Temple's inequality for the quantum Blume–Capel model on a tetrahedron

The bonds ⟨ij⟩ are 1–2, 1–3, 1–4, 2–3, 2–4, 3–4. For spins 1, H = Σ J SᵢᶻSⱼᶻ + Σ D (Sᵢᶻ)² − Σ h Sᵢˣ. Enclose the lowest eigenvalue E₀ for
  (a) J = −1; D = 4; h = 2
  (b) J = 1; D = −1; h = 4

Bounds on energies and overlaps are rounded outwards (lower ones down, upper ones up). Percentages come from the rounded numbers as printed.

(a) To avoid roots, write each coefficient as ψ times √2 for every site with Sᶻ = 0. No off-diagonal element is positive, so by Perron–Frobenius some ground state is nonnegative and has every symmetry. Up to the site permutations (1 2 3 4) and (1 2), and flipping all spins, the amplitudes (with their weights) are ψ₁ on ↑↑↑↑ (2), ψ₂ on ↑↑↑0 (16), ψ₃ on ↑↑↑↓ (8), ψ₄ on ↑↑00 (48), ψ₅ on ↑↑0↓ (48), ψ₆ on ↑↑↓↓ (6), ψ₇ on ↑000 (64), ψ₈ on ↑00↓ (48), ψ₉ on 0000 (16). The weight w counts the configurations that share an amplitude, times 2 for each site with Sᶻ = 0. H is symmetric for the squared norm Σ wψ², and ⟨H⟩ = Σ wψ(Hψ)/Σ wψ². On the amplitudes, H acts as
  (Hψ)₁ = 10ψ₁ − 8ψ₂
  (Hψ)₂ = −ψ₁ + 9ψ₂ − ψ₃ − 6ψ₄
  (Hψ)₃ = −2ψ₂ + 16ψ₃ − 6ψ₅
  (Hψ)₄ = −2ψ₂ + 7ψ₄ − 2ψ₅ − 4ψ₇
  (Hψ)₅ = −ψ₃ − 2ψ₄ + 13ψ₅ − ψ₆ − 4ψ₈
  (Hψ)₆ = −8ψ₅ + 18ψ₆
  (Hψ)₇ = −3ψ₄ + 4ψ₇ − 3ψ₈ − 2ψ₉
  (Hψ)₈ = −4ψ₅ − 4ψ₇ + 9ψ₈
  (Hψ)₉ = −8ψ₇

Delete row and column 7. What is left maps (1, 1, 1, 1, 1, 1, 1, 1) to (2, 1, 8, 3, 5, 10, 5, 0), so none of its levels is below the smallest entry-by-entry ratio of the second vector to the first (Barta). By interlacing, the second level of these equations is at least β = 0. Then ⟨(H − E₀)(H − β)⟩ ≥ 0 gives E₀ ≥ ⟨H⟩ − σ²/(β − ⟨H⟩), for a state of variance σ² with ⟨H⟩ < β (Temple), while E₀ ≤ ⟨H⟩.

ψ = (0, 0, 0, 1, 0, 0, 2, 1, 4) has Hψ = (0, −6, 0, −1, −6, 0, −6, 1, −16), and
  ⟨ψ|ψ⟩ = 48 + 256 + 48 + 256 = 608
  ⟨ψ|Hψ⟩ = −48 − 768 + 48 − 1024 = −1792
  ⟨Hψ|Hψ⟩ = 576 + 48 + 1728 + 2304 + 48 + 4096 = 8800
So ⟨H⟩ = −1792/608 = −56/19 ≤ −2.9473 and σ² = 8800/608 − (1792/608)² ≈ 5.7867. In terms of the three sums, Temple's bound is (β⟨ψ|Hψ⟩ − ⟨Hψ|Hψ⟩)/(β⟨ψ|ψ⟩ − ⟨ψ|Hψ⟩), so E₀ ≥ [−8800]/[1792] = −275/56 ≥ −4.9108.

ψ = (1, 2, 0, 3, 1, 0, 6, 2, 15) has Hψ = (−6, −1, −10, −9, −1, −8, −21, −10, −48), and
  ⟨ψ|ψ⟩ = 2 + 64 + 432 + 48 + 2304 + 192 + 3600 = 6642
  ⟨ψ|Hψ⟩ = −12 − 32 − 1296 − 48 − 8064 − 960 − 11520 = −21932
  ⟨Hψ|Hψ⟩ = 72 + 16 + 800 + 3888 + 48 + 384 + 28224 + 4800 + 36864 = 75096
So ⟨H⟩ = −21932/6642 ≤ −3.3020 and σ² = 75096/6642 − (21932/6642)² ≈ 0.4029. Then E₀ ≥ [−75096]/[21932] ≥ −3.4241. This state's squared overlap with the ground state is at least (β − ⟨H⟩)/(β − E₀) (Eckart), and so by the lower bound at least 0.964.

Hence −3.4241 ≤ E₀ ≤ −3.3020, a gap of 3.7% of the trial energy's depth below the best unsymmetrized configuration (at 0). Numerically (uncertified) E₀ ≈ −3.3284, so the lower bound has 78% of the slack.

(b) Now
  (Hψ)₁ = 2ψ₁ − 16ψ₂
  (Hψ)₂ = −2ψ₁ − 2ψ₃ − 12ψ₄
  (Hψ)₃ = −4ψ₂ − 4ψ₃ − 12ψ₅
  (Hψ)₄ = −4ψ₂ − ψ₄ − 4ψ₅ − 8ψ₇
  (Hψ)₅ = −2ψ₃ − 4ψ₄ − 4ψ₅ − 2ψ₆ − 8ψ₈
  (Hψ)₆ = −16ψ₅ − 6ψ₆
  (Hψ)₇ = −6ψ₄ − ψ₇ − 6ψ₈ − 4ψ₉
  (Hψ)₈ = −8ψ₅ − 8ψ₇ − 3ψ₈
  (Hψ)₉ = −16ψ₇

Delete row and column 5. What is left maps (3, 3, 2, 3, 1, 4, 3, 5) to (−42, −46, −20, −47, −6, −60, −41, −64), so β = −47/3.

ψ = (1, 2, 3, 2, 3, 4, 2, 3, 2) has Hψ = (−30, −32, −56, −38, −58, −72, −40, −49, −32), and
  ⟨ψ|ψ⟩ = 2 + 64 + 72 + 192 + 432 + 96 + 256 + 432 + 64 = 1610
  ⟨ψ|Hψ⟩ = −60 − 1024 − 1344 − 3648 − 8352 − 1728 − 5120 − 7056 − 1024 = −29356
  ⟨Hψ|Hψ⟩ = 1800 + 16384 + 25088 + 69312 + 161472 + 31104 + 102400 + 115248 + 16384 = 539192
So ⟨H⟩ = −29356/1610 ≤ −18.2335 and σ² = 539192/1610 − (29356/1610)² ≈ 2.4399. Then E₀ ≥ [−(47/3)·(−29356) − 539192]/[−(47/3)·1610 + 29356] ≥ −19.1841.

ψ = (5, 6, 10, 7, 10, 13, 7, 9, 6) has Hψ = (−86, −114, −184, −127, −186, −238, −127, −163, −112), and
  ⟨ψ|ψ⟩ = 50 + 576 + 800 + 2352 + 4800 + 1014 + 3136 + 3888 + 576 = 17192
  ⟨ψ|Hψ⟩ = −860 − 10944 − 14720 − 42672 − 89280 − 18564 − 56896 − 70416 − 10752 = −315104
  ⟨Hψ|Hψ⟩ = 14792 + 207936 + 270848 + 774192 + 1660608 + 339864 + 1032256 + 1275312 + 200704 = 5776512
So ⟨H⟩ = −315104/17192 ≤ −18.3285 and σ² = 5776512/17192 − (315104/17192)² ≈ 0.0652. Then E₀ ≥ [−(47/3)·(−315104) − 5776512]/[−(47/3)·17192 + 315104] ≥ −18.3531. This state's squared overlap with the ground state is at least 0.990.

Hence −18.3531 ≤ E₀ ≤ −18.3285, a gap of 0.20% of the trial energy's depth below the best unsymmetrized configuration (at −6). Numerically E₀ ≈ −18.3321, so the lower bound has 85% of the slack.